Sharing out the kinetic energy in LiH₂⁴⁺ as a bent triatomic

Nuclei 1–3, of charges 1, 3, 1, are fixed in the xy plane with R₁₂ = 1.2, R₂₃ = 1.2 and an angle of 120° at 2, which the x axis bisects. An electron in ℝ³, at distances r₁, r₂, r₃ from them, has H = −½Δ − 1/r₁ − 3/r₂ − 1/r₃ in atomic units. How well do fragments of fewer than 3 nuclei bound its ground energy E from below?

Bounds are rounded outwards (lower ones down, upper ones up). Gaps, and the percentages of them closed, come from the printed bounds.

The point group C₂v makes the sites within {1,3} equivalent. The distances are
site | to 1 | to 2 | to 3
1 | 0 | 1.2 | 2.08
2 | 1.2 | 0 | 1.2

If H is an average of Hamiltonians with charges on fewer sites, E is at least the average of their ground energies, since H's ground state is a trial state for each of these fragments. If each fragment's weight is shared among its images under C₂v, it's enough to match the total charges 2 on {1,3} and 3 on {2}. Single atoms do best with charge 5 each and the weights 2/5 and 3/5, which gives E ≥ −12.5. For more sites, a search with linear programs picks weights, and charges in steps of 0.5. Pairs are certified in spheroidal coordinates.

With nearest-neighbour pairs:
−½Δ − 2/r₁ − 3/r₂ (sites 1.2 apart) ≥ −6.257, weight 1
Its images average to H, so E ≥ −6.257.

With all pairs allowed, the search finds nothing better than −6.257.

All 3 nuclei together, with 16 Sturmian shells each, give −6.186 ≤ E ≤ −6.170 in 2.3 s. Gaps are measured from −6.170.
fragments | site sets tried | lower | gap/(−E) | previous gap closed | added time
atoms | 2 | −12.5 | 103% | – | –
nearest-neighbour pairs | 1 | −6.257 | 1.4% | 99% | 0.2 s
all pairs | 2 | −6.257 | 1.4% | 0% | 70 ms

By weight, the chosen pairs are 1.20 apart, against 1.49 over all 3 pairs. Searching again without one pair and its equivalents takes −6.257 to −8.490 for {1,2}. The pair bound lets each fragment choose its own state, with these uncertified moments:
state | ⟨−½Δ⟩ | ⟨1/r⟩ at 1,3 | ⟨1/r⟩ at 2
{1,2}, charges 2, 3 | 4.29 | 0.973 | 2.87
all 3 | 4.5 | 0.850 | 2.99

The nuclei repel by at least 5.481, so the −6.257 from nearest-neighbour pairs, unlike the atoms' bound, puts this geometry above −4.5, the energy of Li²⁺ and 2 distant bare nuclei.